A one-dimensional complex A₃BC with contact forces

The real line holds three bosons A of mass 1 and charge −1, one particle B of mass 3 and charge −1 and one particle C of mass 9 and charge 6. H = Σpᵢ²/2mᵢ + Σgᵢⱼδ(xᵢ − xⱼ) over ten pairs (ħ = 1), with the charges' products g(AA) = 1, g(AB) = 1, g(AC) = −6 and g(BC) = −6. Is A₃BC stable, and where is the bottom E of its spectrum?

Decimal bounds, including those on the margin of stability, are rounded outwards (lower ones down, upper ones up). Percentages come from the printed bounds.

A pair of reduced mass μ has the cusp exp(−κ|x|), with κ = −μg: κ(AA) = −1 × 1/2 = −1/2, κ(AB) = −1 × 3/4 = −3/4, κ(AC) = 6 × 9/10 = 27/5 and κ(BC) = 6 × 9/4 = 27/2. So AC is bound at −½ × 27/5 × 6 = −81/5 and BC is bound at −½ × 27/2 × 6 = −81/2.

Hall–Post: the internal kinetic energy is the sum of the pairs' relative ones with weights (mᵢ + mⱼ)/15, and each weight divides that pair's energy. Dropping the AA and AB repulsion leaves E ≥ −3 × (81/5)/(2/3) − (81/2)/(4/5) = −4941/40 = −123.5250.

Barta: E is at least the least Hψ/ψ of any positive ψ. The product ψ of the ten cusps cancels every δ, and decays in each gap at the rate a = Σκ of the pairs spanning it. With vᵢ = −∂ᵢ ln ψ/mᵢ, the ten orderings up to reflection have
ordering | a | v | Hψ/ψ = −Σ½mv² | probability, rounded to sum to 1
AAABC | 73/20, 83/10, 279/20, 297/10 | −73/20, −93/20, −113/20, −21/4, 33/10 | −49513/400 | 0.0449
AAACB | 73/20, 83/10, 279/20, 45/4 | −73/20, −93/20, −113/20, 3/10, 15/4 | −21973/400 | 0.1187
AABAC | 73/20, 83/10, 451/20, 297/10 | −73/20, −93/20, −19/4, −143/20, 33/10 | −50353/400 | 0.0278
AABCA | 73/20, 83/10, 451/20, 73/20 | −73/20, −93/20, −19/4, 21/10, 73/20 | −31129/400 | 0.2263
AACAB | 73/20, 83/10, 82/5, 45/4 | −73/20, −93/20, −9/10, 103/20, 15/4 | −22189/400 | 0.1009
AACBA | 73/20, 83/10, 82/5, 73/20 | −73/20, −93/20, −9/10, 17/4, 73/20 | −21949/400 | 0.3111
ABAAC | 73/20, 82/5, 451/20, 297/10 | −73/20, −17/4, −123/20, −143/20, 33/10 | −50893/400 | 0.0141
ABACA | 73/20, 82/5, 451/20, 73/20 | −73/20, −17/4, −123/20, 21/10, 73/20 | −31669/400 | 0.1145
ACAAB | 73/20, 451/20, 82/5, 45/4 | −73/20, −21/10, 123/20, 103/20, 15/4 | −31909/400 | 0.0371
BAAAC | 45/4, 82/5, 451/20, 297/10 | −15/4, −103/20, −123/20, −143/20, 33/10 | −51133/400 | 0.0046
The least value, in BAAAC, proves E ≥ −51133/400 = −127.8325. The probabilities go as 1/Πa, and averaging with their unrounded values gives E ≤ −70.2635.

The v need not be a gradient. Squaring ∂ᵢ + mᵢvᵢ proves E ≥ −max Σ½mv² whenever the separation speeds of two neighbours, before and after their exchange, add up to at least −2g: −2 for AA, −2 for AB, 12 for AC and 12 for BC. The optimum rounds to this, with v reversed and negated in mirror images.
ordering | v | Σ½mv²
AAABC | −2.58, −3.58, −4.58, −4, 2.52 | 72.8014
AAACB | −3.5, −4.5, −5.5, −0.24, 5.24 | 72.8206
AABAC | −2.5, −3.5, −3.44, −6.02, 2.48 | 72.7974
AABCA | −3.44, −4.44, −4.41, 1.76, 5.26 | 72.71875
AACAB | −4.42, −5.42, −0.98, 5.76, 4.28 | 72.8446
AACBA | −4.39, −5.39, −1, 4.83, 4.31 | 72.9435
ABAAC | −2.45, −2.9, −4.96, −5.96, 2.46 | 72.91005
ABACA | −3.38, −3.85, −5.88, 1.73, 5.31 | 72.79925
ACAAB | −5.34, −1.71, 5.85, 4.85, 3.32 | 72.82235
BAAAC | −2.38, −3.93, −4.93, −5.93, 2.44 | 72.74515
In AACBA, for instance, AA has 2 × (−1) = −2, AC has 4.39 + 7.61 = 12 with ACABA, CB has 5.83 + 6.17 = 12 with AABCA and BA has −0.52 − 1.48 = −2 with AACAB. Hence E ≥ −72.9435.

For an upper bound, let the rate in a gap depend freely on the two groups that it separates: a = 4.1 for A–A₂BC, 12.8 for B–A₃C, 27 for C–A₃B, 8.9 for A₂–ABC, 17.3 for AB–A₂C, 22.1 for AC–A₂B and 14 for BC–A₃.
ordering | probability, rounded to sum to 1 | v | Σ½mv² | contacts Σga
AAABC | 0.0549 | −4.1, −4.8, −5.1, −13/3, 3 | 101.6 | 4.1 + 8.9 + 14 − 162 = −135
AAACB | 0.1158 | −4.1, −4.8, −5.1, 2/15, 64/15 | 60.32 | 4.1 + 8.9 − 84 − 76.8 = −147.8
AABAC | 0.0348 | −4.1, −4.8, −4.4, −4.9, 3 | 101.5 | 4.1 + 8.9 + 22.1 − 162 = −126.9
AABCA | 0.2290 | −4.1, −4.8, −4.4, 2, 4.1 | 75.37 | 4.1 + 8.9 − 132.6 − 24.6 = −144.2
AACAB | 0.0937 | −4.1, −4.8, −14/15, 4.5, 64/15 | 61.28 | 4.1 − 53.4 − 103.8 + 12.8 = −140.3
AACBA | 0.2926 | −4.1, −4.8, −14/15, 4.4, 4.1 | 61.29 | 4.1 − 53.4 − 103.8 + 4.1 = −149
ABAAC | 0.0179 | −4.1, −4.4, −4.8, −4.9, 3 | 101.5 | 4.1 + 17.3 + 22.1 − 162 = −118.5
ABACA | 0.1178 | −4.1, −4.4, −4.8, 2, 4.1 | 75.37 | 4.1 + 17.3 − 132.6 − 24.6 = −135.8
ACAAB | 0.0378 | −4.1, −2, 4.8, 4.5, 64/15 | 75.36 | −24.6 − 132.6 + 17.3 + 12.8 = −127.1
BAAAC | 0.0057 | −64/15, −4.5, −4.8, −4.9, 3 | 101.5 | 12.8 + 17.3 + 22.1 − 162 = −109.8
The unrounded entries give E ≤ −71.1069, and sums of 3, 8 and 24 such functions, with identical particles told apart and then symmetrized, give −71.3634, −71.6894 and −71.7645 (3.5 s).

Against E ≤ −71.7645, relative gaps are 72% for Hall–Post, 78% for Barta and 1.5% for the unrounded v, whose bound is −72.8273 (20 ms). Dropping the AA repulsion lowers that to −79.327. Dropping the AB repulsion lowers that to −82.694. Uncertified, the optimum's multipliers (and the trial state) give probability 0.250 (0.276) to AACBA, 0.223 (0.229) to AABCA and 0.118 (0.117) to ABACA, the trial state's three likeliest orderings, while ⟨δ⟩ is 1.90 (2.01) for AA, 2.98 (3.16) for AB, 4.56 (4.48) for AC and 13.03 (13.04) for BC.

The same bound on the fragments gives thresholds of at least −64.0870 for A + A₂BC, at least −53.3871 for A₂ + ABC, at least −41.5000 for B + A₃C, −81/2 for BC + A₃, at least −29.9625 for AB + A₂C, −81/5 for AC + A₂B and 0 for C + A₃B. So A₃BC is stable, by at least 7.6775, or about 11% of |E|.